Replacing the long-range repulsion in the anion of pyrimidine by a short-range lower bound

The neutral parent is C₄H₄N₂, with the SMILES c1cncnc1. Its six heavy atoms, numbered in that order, have one π orbital each, and the six bonds are 1–2–3–4–5–6 and 1–6. The Hamiltonian is H = −t Σ hᵢⱼ + Σ εᵢnᵢ + U Σ nᵢ↑nᵢ↓ + Σ Vᵢⱼ(nᵢ − 1)(nⱼ − 1), where hᵢⱼ = Σσ (c†ᵢσ cⱼσ + h.c.) hops along a bond. Here t = 2.4 eV and U = 11.13 eV. The site energy εᵢ is −2 eV on nitrogens 3 and 5, and 0 elsewhere. The geometry is idealized as flat, with bonds of 1.4 Å and regular rings. The last sum has each pair of atoms once. At r Å apart, Vᵢⱼ is the Mataga–Nishimoto form U/(1 + Ur/14.4) rounded to 0.01 eV, which at the shortest distances gives 5.35 eV at 1.40 Å, 3.87 eV at 2.425 Å and 3.52 eV at 2.80 Å.

E₀ is the lowest energy of this finite Pariser–Parr–Pople model with seven π electrons. How much of the repulsion can a short-range model keep, while staying below it as an operator?

Bounds are rounded outwards (lower ones down, upper ones up), and the uniform repulsion W is rounded down. Errors come from the printed numbers.

Up to one-body terms the repulsion is ½Σᵢⱼ Vᵢⱼnᵢnⱼ, with Vᵢᵢ = U. Its rows for inequivalent atoms are:
atom 1: 11.13, 5.35, 3.87, 3.52, 3.87, 5.35
atom 2: 5.35, 11.13, 5.35, 3.87, 3.52, 3.87
atom 3: 3.87, 5.35, 11.13, 5.35, 3.87, 3.52
atom 4: 3.52, 3.87, 5.35, 11.13, 5.35, 3.87

Put xᵢ = nᵢ − ρᵢ, with ρ = (1.05, 1.13, 1.39, 0.91, 1.39, 1.13) rounded from the symmetry-averaged density of H's numerical ground state, so that Σxᵢ = 0; all eigenvalues below are on such neutral vectors. If V − W is positive semidefinite on them, dropping ½x·(V − W)x can only lower the energy. This is Onsager's argument, and it leaves the repulsion W and a one-body potential. The simpler model's ground state, tried in the full H, also gives an upper bound. A uniform on-site W can be as large as V's least eigenvalue, 4.650 eV, whose charge pattern is (0.41, −0.41, 0.41, −0.41, 0.41, −0.41). With W = 4.65 eV, the dropped term's mean in H's numerical ground state is spread over V's eigenvectors as follows.

eigenvalue v | ⟨x²⟩ along it | ½(v − 4.65)⟨x²⟩
4.650 | 0.5995 | 0.000
5.430 (2 modes together) | 0.9024 | 0.352
9.090 (2 modes together) | 0.4276 | 0.949

A small semidefinite program then chooses, for each of two ranges, a W that is positive semidefinite on neutral vectors and makes that mean nearly least, and V − W ⪰ 0 is checked exactly after rounding. The table has one entry of each symmetry class where some W isn't 0.

atom or pair | V | W on-site | W up to one bond
1 | 11.13 | 6.52 | 7.25
2 | 11.13 | 2.73 | 7.25
3 | 11.13 | 6.35 | 7.25
4 | 11.13 | 3.13 | 7.25
1–2 | 5.35 | 0 | 1.85
2–3 | 5.35 | 0 | 1.83
3–4 | 5.35 | 0 | 1.81

Each interacting model's energy is certified by Cholesky factorization in every spin sector, in about 0.02 s. The best determinant found gives −5.460 eV, which is 1.006 eV above the last row's upper bound. Errors are measured from that bound, as shares of this correlation energy.

W | largest eigenvalue of V − W | dropped term's mean in H's state | Σ⟨nᵢ↑nᵢ↓⟩ in the simpler model | E₀ ≥ | E₀ ≤ | lower bound's error
none (Hartree) | 9.09 | 5.787 | 2.03 | −13.880 | −4.293 | 737%
uniform on-site | 4.44 | 1.301 | 1.69 | −7.869 | −6.344 | 139%
on-site | 5.29 | 1.275 | 1.71 | −7.911 | −6.254 | 144%
up to one bond | 1.06 | 0.324 | 1.66 | −6.804 | −6.451 | 34%
all of V | 0.00 | 0.000 | 1.64 | −6.467 | −6.466 | –

Cutting V off in the fluctuations x, while keeping the one-body potential, isn't safe. Taking U alone or U and the bonds' Vᵢⱼ as W leaves least eigenvalues of −6.48 and −7.39 eV in V − W, and gives energies of about −2.310 and −6.462 eV, both above E₀.